Glauber dynamics of the Ising antiferromagnet in a field on the pyrochlore lattice

Every site of the pyrochlore lattice (each site has 6 neighbours) has a spin + or −. A configuration's weight has a factor 2/3 per bond with equal spins and 2 per +. At rate 1 each site is redrawn given the rest. Bound the generator's least nonzero decay rate Δ, for all large periodic systems whose sides are multiples of 6 cells.

All bounds and ranges are rounded outwards (lower limits down, upper ones up). The percentage width comes from the printed bounds.

Dobrushin's bound. A one-site difference between two coupled copies heals at rate 1. It spreads to a neighbour no faster than its influence, the total variation by which it changes that neighbour's law. So Δ ≥ 1 − Σ influence. Throughout, outside neighbours are treated as independent, even if shared or adjacent, which only adds cases. A site's law, as one neighbour (the partner) changes, with one row for each value of its odds:
other neighbours | odds +:− without the partner | P(+) if the partner is +, − | influence (decimals rounded up)
+++++ | 64:243 | 128/857, 32/113 | 0.1339
++++− | 16:27 | 32/113, 8/17 | 360/1921
+++−− | 4:3 | 8/17, 2/3 | 10/51
++−−− | 3:1 | 2/3, 9/11 | 5/33
+−−−− | 27:4 | 9/11, 81/89 | 90/979
−−−−− | 243:16 | 81/89, 729/761 | 0.0479
Here 1 − (6·10/51) is −3/17, so it fails.

Pairs. Minus the generator is a sum H of projectors hₓ = 1 − (conditional average over site x), which commute unless adjacent, so H² ≥ H + Σ{h,h′} over bonds. Also {h,h′} ≥ −c(h + h′), with c the two sites' maximal correlation given the rest. The largest distinct values:
their odds without each other | joint weights | c²
4:3, 4:3 | [[16,18], [18,9]] | 180²/(34·27·34·27) = 100/2601
So the largest c equals the largest influence, and this gains nothing on Dobrushin.

Clusters. A semidefinite program shares the products in H² among the bonds and the connected sets of k sites, so that each set's Σb{h,h′} + Σah is ≥ 0 for every boundary. Then Δ ≥ 1 − Σa, summed over the sets that contain a site.
k | shapes | boundary cases | Δ ≥ (each a constant) | Δ ≥ (each a depends on the neighbours) | unknowns in the latter | seconds
2 | 1 | 21 | fails (≈ −0.18) | fails (≈ −0.071) | 12 | 0.02
3 | 2 | 161 | 0.419 | 0.441 | 57 | 0.2
4 | 3 | 881 | 0.617 | 0.627 | 125 | 7
Without the positive products of non-neighbours, k = 4 gives 0.627.

Upper bound. Δ ≤ ⟨H²⟩/⟨H⟩ for any test function. Take Σεₓuₓ, with u = 1, −1 on +, − and ε having phases in multiples of π/3 whose differences have mean cosine −1/3 (averaging over the pattern's symmetric images gives every such bond that mean). With dₓ = hₓuₓ, the ratio is 1 + 2Σ_bonds Re(ε*ε′)⟨dd′⟩/Σ_sites |ε|²⟨d²⟩. Each average lies between its extremes over all boundary conditions of a surrounding patch:
patch | ⟨d²⟩ | ⟨dd′⟩ | Δ ≤
10 sites (0.01 s) | 0.676 to 0.89 | 0.098 to 0.16 | 0.780
14 sites (0.02 s) | 0.697 to 0.885 | 0.105 to 0.16 | 0.763
20 sites (0.3 s) | 0.733 to 0.875 | 0.112 to 0.157 | 0.744
Per cell, the last is 1 + (−8·0.112)/(4·0.875). So 0.627 ≤ Δ ≤ 0.744, a width of 16% of the upper bound.